Spectral gap of a quantum graph with 13 vertices and 16 wires

The wires are AB, AC, AD, BE, DG, EI, FH, FL, GI, IM of length 1; BC, CF, CH, DJ, EK, GH of length 2. The Hamiltonian is −d²/dx², with ψ continuous and outgoing slopes that add up to zero at each vertex, so λ₁ = 0. Bound the gap λ₂. How far does it rise when two vertices are merged?

Bounds are rounded outwards (lower ones down, upper ones up). Percentages and ratios come from the printed bounds.

Cutting DJ, EK, FL or IM disconnects the graph, so rearrangement compares it only with an interval of the same length 22 (Nicaise): λ₂ ≥ π²/484 ≥ 0.0203.

From above, take ψ linear on each wire, with A = 0, B = 2, C = −4, D = 2, E = 7, F = −9, G = 2, H = −7, I = 6, J = 3, K = 12, L = −10, M = 7.

wire | ℓ | ∫ψ′² | ∫ψ | ∫ψ²
AB | 1 | 4 | 1 | 4/3
AC | 1 | 16 | −2 | 16/3
AD | 1 | 4 | 1 | 4/3
BC | 2 | 18 | −2 | 8
BE | 1 | 25 | 9/2 | 67/3
CF | 2 | 25/2 | −13 | 266/3
CH | 2 | 9/2 | −11 | 62
DG | 1 | 0 | 2 | 4
DJ | 2 | 1/2 | 5 | 38/3
EI | 1 | 1 | 13/2 | 127/3
EK | 2 | 25/2 | 19 | 554/3
FH | 1 | 4 | −8 | 193/3
FL | 1 | 1 | −19/2 | 271/3
GH | 2 | 81/2 | −5 | 26
GI | 1 | 16 | 4 | 52/3
IM | 1 | 1 | 13/2 | 127/3
all | 22 | 321/2 | −1 | 673

With its mean removed, λ₂ ≤ (321/2)/(673 − (−1)²/22) = 1177/4935 ≤ 0.2386.

On all such functions, ∫ψ′² − 0.21∫ψ² has the diagonal (2.79, 2.22, 2.01, 2.22, 2.22, 2.22, 2.22, 1.65, 2.79, 0.36, 0.36, 0.93, 0.93) and the off-diagonals −1.035 for ℓ = 1 and −0.57 for ℓ = 2. Of its pivots 2.79, 1.84, 1.13, 1.45, 1.21, 1.76, 1.32, −1.09, 3.36, 0.342, 0.205, 0.297, 0.254, one is negative, so these functions' gap exceeds 0.21. The rest of a general ψ vanishes at the vertices, adds its energy without a cross term, and costs at least π²/4. By Cauchy–Schwarz, 1/λ₂ ≤ 1/0.21 + 4/π², so λ₂ ≥ 0.1935. Dividing the wires into equal elements, the same two arguments give:

length | nodes | lower | upper | width/upper | time
1 | 19 | 0.2245 | 0.2298 | 2.3% | 1 ms
1/2 | 41 | 0.2252 | 0.2266 | 0.62% | 3 ms
1/4 | 85 | 0.22546 | 0.22579 | 0.15% | 5 ms
1/8 | 173 | 0.225505 | 0.225586 | 0.036% | 20 ms

On a wire of length ℓ, a solution of energy k² is fixed by its end values, which allows an exact count. The number of levels below k² is Σ⌊kℓ/π⌋ plus the number of negative Gaussian pivots of the vertex matrix with diagonal Σ cot kℓ and off-diagonals −1/sin kℓ.

Here every kℓ is below π, so only the pivots count.

k | pivots, A to M | count
0.47488 | 5.84, 3.79, 2.16, 2.87, 2.22, 3.31, 2.32, −5.86, 5.76, 0.571, 0.326, 0.409, 0.00031 | 1
0.47489 | 5.84, 3.79, 2.16, 2.87, 2.22, 3.31, 2.32, −5.86, 5.76, 0.571, 0.326, 0.408, −3.3×10⁻⁵ | 2

The count alone gives 0.2255110 ≤ λ₂ ≤ 0.2255206, and its lower bound is 11 times the first one.

Merging is one constraint, so the new gap lies between λ₂ and λ₃. The same count gives λ₃ ≤ 0.3113, and is repeated for eight of the 78 pairs, starting where the trial ψ differs most.

merged | trial ψ at its vertices | new λ₂ ≥ | new λ₂ ≤ | change of midpoint
K with L | 12, −10 | 0.30401 | 0.30402 | +35%
H with M | −7, 7 | 0.30941 | 0.30942 | +37%
D with F | 2, −9 | 0.26008 | 0.26009 | +15%
G with H | 2, −7 | 0.27725 | 0.27726 | +23%
I with K | 6, 12 | 0.23824 | 0.23825 | +5.6%
B with I | 2, 6 | 0.23531 | 0.23533 | +4.3%
A with G | 0, 2 | 0.22850 | 0.22851 | +1.3%
E with M | 7, 7 | 0.22577 | 0.22578 | +0.11%

Among these, the largest rise is 37%, for H with M.